Slowest relaxation of a stirred mixture of 3 species

N particles react by
2A ⇌ A + B, k = 3 forward, 1 back
2A ⇌ A + C, k = 2 forward, 1 back
A + B ⇌ B + C, k = 2 forward, 1 back
A + B ⇌ 2C, k = 4 forward, 3 back
A + C ⇌ B + C, k = 3 forward, 1 back
2B ⇌ 2C, k = 4 forward, 9 back
at rates k·nn′/N, or k·n(n − 1)/N for like reactants. Bound the master equation's least nonzero decay rate Δ, over all compositions, as N → ∞.

All bounds are rounded outwards (lower ones down, upper ones up). The percentage width comes from the printed bounds.

Write dp/dt = −Hp/N. Detailed balance holds at A:B:C = 1:3:2, so H is similar to a sum of positive terms hᵢⱼ, one for each pair of particles. Two particles: H = [[10,−1,−1,0,0,0], [−6,7,0,0,−1,−6], [−4,0,4,0,−1,0], [0,0,0,8,0,−18], [0,−2,−3,0,2,0], [0,−4,0,−8,0,24]] on AA,AB,AC,BB,BC,CC. So a pair term has norm at most 31.211.

Upper bounds. The fractions obey a′ = −5a² − 5ab − 2ac + 2bc + 3c², b′ = 3a² − 5ab + 3ac − 8b² − bc + 21c², c′ = 2a² + 10ab − ac + 8b² − bc − 24c². Near an equilibrium, linear observables are eigenfunctions up to an error of order 1/√N, so each nonzero eigenvalue x of the linearized dynamics is at least Δ. Its matrix is minus the Jacobian. For example, by composition A:B:C,
1:3:2 has [[29,1,−16], [3,55,−84], [−32,−56,100]]/6, x(3x² − 92x + 398) = 0, so Δ ≤ (46 − √922)/3 ≤ 5.21185.

Lower bounds. H² sums products of pair terms that coincide (≥ 0), share one particle (T) or are disjoint (R ≥ 0). If T + tR ≥ κH for n particles and some fixed t, averaging over the n-subsets of N particles gives T + tR(n − 3)/(N − 3) ≥ κH(N − 2)/(n − 2). For large N the left side is at most H², so Δ ≥ κ/(n − 2). For n = 3, κ is the least generalized eigenvalue away from the zero mode. On the class of connected states on which H acts:
AAA,AAB,AAC,ABB,ABC,ACC,BBB,BBC,BCC,CCC: H = [[30,−2,−2,0,0,0,0,0,0,0], [−18,24,0,−2,−2,−6,0,0,0,0], [−12,0,18,0,−2,−2,0,0,0,0], [0,−6,0,22,0,−18,0,−2,−6,0], [0,−8,−12,0,13,0,0,−2,−2,−18], [0,−8,−4,−8,0,32,0,0,−2,0], [0,0,0,0,0,0,24,0,−18,0], [0,0,0,−4,−3,0,0,12,0,−54], [0,0,0,−8,−2,−6,−24,0,28,0], [0,0,0,0,−4,0,0,−8,0,72]], T = [[630,−74,−68,4,6,10,0,0,0,0], [−666,416,66,−58,−51,−114,0,4,22,36], [−408,44,224,16,−39,−72,0,4,4,18], [108,−174,72,326,21,−324,0,−50,−78,108], [216,−204,−234,28,178,54,48,58,−64,−864], [120,−152,−144,−144,18,446,48,16,−60,0], [0,0,0,0,36,108,384,0,−360,0], [0,24,36,−100,87,72,0,364,18,−2754], [0,88,24,−104,−64,−180,−480,12,518,0], [0,32,24,32,−192,0,0,−408,0,3456]], κ = 1.494
So Δ ≥ 1.49.

Lower bounds on Δ as n grows. Knabe's version uses only the n-particle gap ε and the pair term's norm, and the other columns are κ/(n − 2):
n | largest matrix | gap ε of H ≥ | Knabe (ε − 31.211)/(n − 2) | t = 0 | t = 1 | t = 100 | seconds
3 | 10 | 4.001 | none | 1.49 | 1.49 | 1.49 | 0.02
4 | 15 | 8.123 | none | 2.12 | 2.93 | 5.196 | 0.03
5 | 21 | 13.59 | none | 2.35 | 3.81 | 5.2053 | 0.03
7 | 36 | 28.61 | none | 2.52 | 5.08 | 5.2086 | 0.03
10 | 66 | 46.81 | 1.94 | 2.60 | 5.135 | 5.2100 | 0.04
15 | 136 | 72.87 | 3.20 | 2.65 | 5.166 | 5.2107 | 0.1
25 | 351 | 124.9 | 4.07 | 2.69 | 5.187 | 5.21121 | 0.7

So 5.21121 ≤ Δ ≤ 5.21185, a width of 0.012% of the upper bound. A worst state (uncertified) at n = 25, t = 100 has mean composition 19:49:32%, against 17:50:33% for the best equilibrium above.